A moment bootstrap for the t–J model on a two-dimensional net with 16-rings and four sites per cell at n = 3/4

Spin-½ electrons move on an infinite two-dimensional lattice with sites A, B, C and D in each cell, and the operators c are projected so that no site is doubly occupied. Each cell's bonds, with the far end's cell offset in brackets, are of three types:
  α: A–C, B–D
  β: A–D
  γ: C–C(1,0), B–B(1,1)
Coordination numbers are 2 for A and D, and 3 for B and C.

  H = Σ_bonds [−t T_ij + J(S_i·S_j − (1/4) n_i n_j)],

with T_ij = Σ_σ (c†_iσ c_jσ + h.c.), n_i = n_i↑ + n_i↓ and S_i the spin at i. Here t = 1 and J = 1. There are n = 3/4 electrons per site, or 3 per cell, and e is the ground-state energy per site. Which families of operators raise the lower bound on e most?

Bounds on e are rounded outwards (lower ones down, upper ones up), and a tiny safety margin can shift even round values. Gaps and percentages come from the rounded bounds.

For any operators O_a, the matrix ⟨O_a† O_b⟩ is positive semidefinite. The expectation values (moments) of a ground state averaged over the symmetries of H obey this. So the least energy of all symmetric moments that do, and that have the given density, is a lower bound, which a sum of squares certifies. Sites are named by position, so B10 is site B of cell (1,0). The equations of motion
  [c↑(A00), H] = −[c↑(C00) + c↑(D00)] − 0.25 [n(C00) + n(D00)] c↑(A00) + 0.5([S(C00) + S(D00)]·σ c(A00))↑ + 0.5 n(A00) [c↑(C00) + c↑(D00)] − (S(A00)·σ [c(C00) + c(D00)])↑,
  [c↑(B11), H] = −[c↑(B00) + c↑(D11) + c↑(B22)] − 0.25 [n(B00) + n(D11) + n(B22)] c↑(B11) + 0.5([S(B00) + S(D11) + S(B22)]·σ c(B11))↑ + 0.5 n(B11) [c↑(B00) + c↑(D11) + c↑(B22)] − (S(B11)·σ [c(B00) + c(D11) + c(B22)])↑
suggest which O to try, with σ the Pauli matrices.

Positive density matrices on single bonds, kept throughout, give e ≥ −1.2501. At that optimum the amplitudes g = ⟨c†_i↑ c_j↑⟩ around site B have Σg² = 3 × 0.125² ≈ 0.047, within Pauli's limit ⟨n↑⟩(1 − ⟨n↑⟩) = 0.375 × 0.625 ≈ 0.234. Operators are taken from windows: those of radius 0 to 4, counted in bonds, around the sites B00 B11 hold 2, 6, 12, 20 and 32 sites. Taking as O every c_i and c†_i in the largest window gains nothing at this precision. That optimum has Σg² = 3 × 0.125² ≈ 0.047. The site is empty, spin up or spin down with probabilities 0.250, 0.375 and 0.375, and Cauchy–Schwarz limits Σg² to 0.250 × 0.375 ≈ 0.094.

Upper bounds come from trial states. Uncorrelated sites, filled at random, have energy −45/256. A Fermi sea with one fixed spin direction on each site in a doubled cell (a net spin of 0.12 per site, densities that differ by up to 0.38 on equivalent sites) gives e ≤ −0.6501. Separate strips holding 14/15 of the bonds, in matrix-product states of bond dimension 120, give e ≤ −0.8778. A gap is the distance from a lower bound to −0.8778, relative to the energy −45/256 + 0.8778 ≈ 0.7020 gained over the uncorrelated sites.

Each round now tries every remaining family and keeps the best. One-site operators fill the window of radius 4, and the others that of radius 3, which has 19 bonds. Here a pair i, j is a bond; l is two bonds from i; ñ_i = n_i − 2/3. Adjoints and all spin components are included. The 5-site ρ is the density matrix of the sites A00 B00 C00 D00 C10. A ground state also has ⟨[H, O]⟩ = 0, which is tried for number-conserving O of low degree whose equation needs no new moments. Trials above a size limit were skipped. Each entry is the rise of the rounded lower bound, in percent of the distance 0.3723 from −1.2501 to the upper bound, and 0 stands for anything under 0.05.
family | new moments at first | round 1 | round 2 | round 3 | round 4
{n_i, S_i, c†_i c_j} | 494 | 17.6 | 0 | 0.2 | not tried
c_i c_j | 82 | 0 | 0 | 0 | not tried
ñ_i c_j | 325 | 0.3 | 2.3 | 2.0 | kept
S_i c_j | 465 | 63.1 | kept | kept | kept
S_i S_j | 120 | 12.6 | 0 | 0 | not tried
ñ_i ñ_j | 44 | 0 | 0 | 0 | not tried
c†_i c_l | 239 | 0 | 0 | 0 | not tried
c_i c_l | 132 | 0 | 0 | 0 | not tried
ñ_i c_l | 446 | 0 | 0.5 | not tried | not tried
S_i c_l | 660 | 0 | not tried | not tried | not tried
5-site ρ | 547 | 47.9 | 5.5 | kept | kept
⟨[H, O]⟩ = 0 | 0 | no equations | no equations | 0.5 | 0.8
Once S_i c_j is in, the gain from ñ_i c_j grows from 0.3% to 2.3%. Once 5-site ρ is in, the gain from ⟨[H, O]⟩ = 0 grows from 0% to 0.5%. Most of what 5-site ρ offered in round 1 is also supplied by S_i c_j. Most of what {n_i, S_i, c†_i c_j} offered in round 1 is also supplied by S_i c_j.

In the ladder each row adds to those above it. The last columns are some uncertified means at one optimum. Sums and limits use their unrounded values.
added | moments | largest matrix | seconds for this solve alone | lower bound | gap | T_ij on α | S_i·S_j on α | S_i·S_j on β | T_ij on γ | S_i·S_j on γ | Σg² | its Cauchy–Schwarz limit
bonds only | 11 | 2 | <0.1 | −1.2501 | 53% | 0.500 | −0.375 | −0.375 | 0.500 | −0.375 | 0.047 | 0.094
c_i | 87 | 32 | <0.1 | −1.2501 | 53% | 0.500 | −0.375 | −0.375 | 0.500 | −0.375 | 0.047 | 0.094
S_i c_j | 552 | 70 | 0.5 | −1.0151 | 20% | 0.448 | −0.266 | −0.289 | 0.354 | −0.245 | 0.028 | 0.091
5-site ρ | 1055 | 70 | 1 | −0.9946 | 17% | 0.440 | −0.250 | −0.252 | 0.352 | −0.245 | 0.028 | 0.089
ñ_i c_j | 1573 | 108 | 3 | −0.9873 | 16% | 0.442 | −0.243 | −0.263 | 0.356 | −0.231 | 0.028 | 0.090
⟨[H, O]⟩ = 0 | 1573 | 108 | 3 | −0.9845 | 15% | 0.436 | −0.242 | −0.277 | 0.358 | −0.228 | 0.028 | 0.092
A spin with three neighbours has Σ_j S_i·S_j ≥ −1.25. In the row 'c_i', site B holds a spin with probability 0.750, which allows −0.938, yet the sum is −1.125. The later rows respect this to 0.01 at that site.

From the bound −0.9845 after round 4, leaving out c_i costs 0.0755; S_i c_j costs 0.0707; 5-site ρ costs 0.0206; ñ_i c_j costs 0.0083; ⟨[H, O]⟩ = 0 costs 0.0028.

The gap 0.1067 of the best bound splits among the terms of H by the difference of their uncertified means:
term | coefficient per site | mean in the bound | in the best trial state | part of the gap
T_ij on α bonds | −0.5 | 0.4356 | 0.4272 | 0.0042
S_i·S_j on α bonds | 0.5 | −0.2422 | −0.2418 | 0.0002
n_i n_j on α bonds | −0.125 | 0.5107 | 0.5152 | −0.0006
T_ij on β bonds | −0.25 | 0.4842 | 0.5858 | −0.0254
S_i·S_j on β bonds | 0.25 | −0.2772 | −0.1929 | 0.0211
n_i n_j on β bonds | −0.0625 | 0.4909 | 0.3933 | 0.0061
T_ij on γ bonds | −0.5 | 0.3583 | 0.1847 | 0.0868
S_i·S_j on γ bonds | 0.5 | −0.2283 | −0.1738 | 0.0273
n_i n_j on γ bonds | −0.125 | 0.5394 | 0.6431 | −0.0130

Result: −0.9845 ≤ e ≤ −0.8778, a gap of 15%. The best mean-field energy found, −0.6501, is too high by 0.2277 to 0.3344.